A ground-state mean from energy bounds: the Ising model in a tilted field on an infinite decorated chain of three sites per cell

Each site has a spin ½ with Pauli matrices X, Y, Z, and a string is a product of these. H is the sum of h over all shifts of the site numbers by multiples of 3. Its ground-state energy is e₀ for each copy of h. Enclose ⟨O⟩ in any ground state that those shifts leave unchanged, for
  (a) h = −Z₁Z₂ − Z₁Z₄ − Z₂Z₃ − Z₂Z₄ − 5X₁ − 5X₂ − 5X₃ − Z₁ − Z₂ − Z₃
    O = Z₁ + Z₂ + Z₃
  (b) h = −Z₁Z₂ − 2Z₁Z₄ − 2Z₂Z₃ − Z₂Z₄ − 2X₁ − X₂ − X₃ − 2Z₁ − Z₂ − Z₃
    O = X₁ + X₂ + X₃
  (c) h = −Z₁Z₂ − Z₁Z₄ − Z₂Z₃ − Z₂Z₄ − X₁ − X₂ − X₃ − 2Z₁ − 2Z₂ − 2Z₃
    O = Z₁Z₂ + Z₁Z₄ + Z₂Z₃ + Z₂Z₄

Bounds are rounded outwards (lower ones down, upper ones up). Percentages come from the rounded numbers as printed.

(a) For an upper bound, take these blocks side by side (unnormalized, with Z = 1 on ↑), repeated every three sites:
  5|↑↑⟩ + 3|↑↓⟩ + 3|↓↑⟩ + 2|↓↓⟩ on sites 2 and 4, with ⟨X₂⟩ = ⟨X₄⟩ = 42/47, ⟨Z₂⟩ = ⟨Z₄⟩ = 21/47, ⟨Z₂Z₄⟩ = 11/47
  4|↑⟩ + 3|↓⟩ on site 3, with ⟨X₃⟩ = 24/25, ⟨Z₃⟩ = 7/25
A term's mean is the product of its parts' means in the blocks. This gives ⟨h⟩ = −(21/47)·(21/47) − (21/47)·(21/47) − (21/47)·(7/25) − 11/47 − 5·(42/47) − 5·(42/47) − 5·(24/25) − 21/47 − 21/47 − 7/25 ≤ −15.6682.

From here on, consider only states that H's shifts leave unchanged, so that a string and its shifts have the same mean. If K = h + λO has ⟨K⟩ ≥ L in every such state, then in a ground state λ⟨O⟩ is at least L minus the trial energy.

For λ = 1, K = −Z₁Z₂ − Z₁Z₄ − Z₂Z₃ − Z₂Z₄ − 5X₁ − 5X₂ − 5X₃. On any set of mutually anticommuting strings P, Σ⟨P⟩² ≤ 1, because the operator Σ⟨P⟩P has the mean Σ⟨P⟩² and squares to that same number. These inequalities can be added with weights. The weighted sets
  1 × {Z₁Z₂, X₁}
  1 × {Z₁Z₂, X₂}
  3 × {Z₂Z₃, X₃}
  2 × {Z₁Z₄, X₁}
  2 × {Z₂Z₄, X₂}
add up to 2⟨Z₁Z₂⟩² + 2⟨Z₁Z₄⟩² + 3⟨Z₂Z₃⟩² + 2⟨Z₂Z₄⟩² + 3⟨X₁⟩² + 3⟨X₂⟩² + 3⟨X₃⟩² ≤ 9. By Cauchy–Schwarz, with each squared coupling divided by its coefficient in that sum,
  ⟨K⟩² ≤ 9·(1/2 + 1/2 + 1/3 + 1/2 + 25/3 + 25/3 + 25/3) = 483/2,
so ⟨O⟩ ≥ (−√(483/2) + 15.6682) ≥ 0.127.

For λ = −3, K = −Z₁Z₂ − Z₁Z₄ − Z₂Z₃ − Z₂Z₄ − 5X₁ − 5X₂ − 5X₃ − 4Z₁ − 4Z₂ − 4Z₃. The weighted sets
  8 × {X₁, Z₁}
  8 × {X₂, Z₂}
  1 × {Z₁Z₂, X₁}
  1 × {Z₁Z₂, X₂}
  8 × {X₃, Z₃}
  2 × {Z₂Z₃, X₃}
  2 × {Z₁Z₄, X₁}
  2 × {Z₂Z₄, X₂}
add up to 2⟨Z₁Z₂⟩² + 2⟨Z₁Z₄⟩² + 2⟨Z₂Z₃⟩² + 2⟨Z₂Z₄⟩² + 11⟨X₁⟩² + 11⟨X₂⟩² + 10⟨X₃⟩² + 8⟨Z₁⟩² + 8⟨Z₂⟩² + 8⟨Z₃⟩² ≤ 32. By Cauchy–Schwarz,
  ⟨K⟩² ≤ 32·(1/2 + 1/2 + 1/2 + 1/2 + 25/11 + 25/11 + 25/10 + 16/8 + 16/8 + 16/8) = 5296/11,
so ⟨O⟩ ≤ (√(5296/11) − 15.6682)/3 ≤ 2.092.

Hence 0.127 ≤ ⟨O⟩ ≤ 2.092, which is 33% of [−3, 3]. Numerically (uncertified, on a ring of 12 sites) ⟨O⟩ ≈ 1.074.

(b) For an upper bound, take these blocks side by side, repeated every three sites:
  7|↑⟩ + |↓⟩ on site 1, with ⟨X₁⟩ = 7/25, ⟨Z₁⟩ = 24/25
  7|↑⟩ + |↓⟩ on site 2, with ⟨X₂⟩ = 7/25, ⟨Z₂⟩ = 24/25
  6|↑⟩ + |↓⟩ on site 3, with ⟨X₃⟩ = 12/37, ⟨Z₃⟩ = 35/37
This gives ⟨h⟩ = −(24/25)·(24/25) − 2·(24/25)·(24/25) − 2·(24/25)·(35/37) − (24/25)·(24/25) − 2·(7/25) − 7/25 − 12/37 − 2·(24/25) − 24/25 − 35/37 ≤ −10.4928.

For λ = 1, K = −Z₁Z₂ − 2Z₁Z₄ − 2Z₂Z₃ − Z₂Z₄ − X₁ − 2Z₁ − Z₂ − Z₃. The weighted sets
  2 × {X₁, Z₁}
  1 × {Z₂}
  1 × {Z₁Z₂, X₁}
  1 × {Z₃}
  2 × {Z₂Z₃}
  2 × {Z₁Z₄, X₁}
  1 × {Z₂Z₄, X₄}
add up to ⟨Z₁Z₂⟩² + 2⟨Z₁Z₄⟩² + 2⟨Z₂Z₃⟩² + ⟨Z₂Z₄⟩² + 6⟨X₁⟩² + 2⟨Z₁⟩² + ⟨Z₂⟩² + ⟨Z₃⟩² ≤ 10. By Cauchy–Schwarz,
  ⟨K⟩² ≤ 10·(1 + 4/2 + 4/2 + 1 + 1/6 + 4/2 + 1 + 1) = 305/3,
so ⟨O⟩ ≥ (−√(305/3) + 10.4928) ≥ 0.409.

For λ = −1, K = −Z₁Z₂ − 2Z₁Z₄ − 2Z₂Z₃ − Z₂Z₄ − 3X₁ − 2X₂ − 2X₃ − 2Z₁ − Z₂ − Z₃. The weighted sets
  2 × {X₁, Z₁}
  1 × {X₂, Z₂}
  1 × {Z₁Z₂, X₂}
  1 × {X₃, Z₃}
  2 × {Z₂Z₃, X₃}
  2 × {Z₁Z₄, X₁}
  1 × {Z₂Z₄, X₂}
add up to ⟨Z₁Z₂⟩² + 2⟨Z₁Z₄⟩² + 2⟨Z₂Z₃⟩² + ⟨Z₂Z₄⟩² + 4⟨X₁⟩² + 3⟨X₂⟩² + 3⟨X₃⟩² + 2⟨Z₁⟩² + ⟨Z₂⟩² + ⟨Z₃⟩² ≤ 10. By Cauchy–Schwarz,
  ⟨K⟩² ≤ 10·(1 + 4/2 + 4/2 + 1 + 9/4 + 4/3 + 4/3 + 4/2 + 1 + 1) = 895/6,
so ⟨O⟩ ≤ (√(895/6) − 10.4928) ≤ 1.721.

Hence 0.409 ≤ ⟨O⟩ ≤ 1.721, which is 22% of [−3, 3]. Numerically ⟨O⟩ ≈ 0.780.

(c) For an upper bound, start from the state with Z₁ = Z₂ = Z₃ = 1, repeated every three sites. With c = cos θ and s = sin θ, U = exp(iθG/2) has U†PU = cP + i·sPG if P anticommutes with G. Apply U, with all its repeats, in turn for
  G = Y₃, c₁ = 24/25, s₁ = −7/25
  G = Y₂, c₂ = 40/41, s₂ = −9/41
  G = Y₁, c₃ = 40/41, s₃ = −9/41
Only products of the fixed strings have nonzero means in the starting state, so ⟨Z₁Z₂⟩ = ⟨Z₂Z₄⟩ = c₂c₃ = 1600/1681, ⟨Z₁Z₄⟩ = c₃² = 1600/1681, ⟨Z₂Z₃⟩ = c₁c₂ = 192/205, ⟨X₁⟩ = −s₃ = 9/41, ⟨X₂⟩ = −s₂ = 9/41, ⟨X₃⟩ = −s₁ = 7/25, ⟨Z₁⟩ = c₃ = 40/41, ⟨Z₂⟩ = c₂ = 40/41, ⟨Z₃⟩ = c₁ = 24/25. This gives ⟨h⟩ = −1600/1681 − 1600/1681 − 192/205 − 1600/1681 − 9/41 − 9/41 − 7/25 − 2·(40/41) − 2·(40/41) − 2·(24/25) ≤ −10.3334.

For λ = 1, K = −X₁ − X₂ − X₃ − 2Z₁ − 2Z₂ − 2Z₃. The weighted sets
  1 × {X₁, Z₁}
  1 × {X₂, Z₂}
  1 × {X₃, Z₃}
add up to ⟨X₁⟩² + ⟨X₂⟩² + ⟨X₃⟩² + ⟨Z₁⟩² + ⟨Z₂⟩² + ⟨Z₃⟩² ≤ 3. By Cauchy–Schwarz,
  ⟨K⟩² ≤ 3·(1 + 1 + 1 + 4 + 4 + 4) = 45,
so ⟨O⟩ ≥ (−√45 + 10.3334) ≥ 3.625.

For λ = −3, K = −4Z₁Z₂ − 4Z₁Z₄ − 4Z₂Z₃ − 4Z₂Z₄ − X₁ − X₂ − X₃ − 2Z₁ − 2Z₂ − 2Z₃. The weighted sets
  1 × {X₁, Z₁}
  1 × {X₂, Z₂}
  1 × {Z₁Z₂, X₁}
  1 × {Z₁Z₂, X₂}
  1 × {X₃, Z₃}
  2 × {Z₂Z₃, X₃}
  2 × {Z₁Z₄, X₁}
  2 × {Z₂Z₄, X₂}
add up to 2⟨Z₁Z₂⟩² + 2⟨Z₁Z₄⟩² + 2⟨Z₂Z₃⟩² + 2⟨Z₂Z₄⟩² + 4⟨X₁⟩² + 4⟨X₂⟩² + 3⟨X₃⟩² + ⟨Z₁⟩² + ⟨Z₂⟩² + ⟨Z₃⟩² ≤ 11. By Cauchy–Schwarz,
  ⟨K⟩² ≤ 11·(16/2 + 16/2 + 16/2 + 16/2 + 1/4 + 1/4 + 1/3 + 4 + 4 + 4) = 2959/6,
so ⟨O⟩ ≤ (√(2959/6) − 10.3334)/3 ≤ 3.958.

Hence 3.625 ≤ ⟨O⟩ ≤ 3.958, which is 4.2% of [−4, 4]. Numerically ⟨O⟩ ≈ 3.834.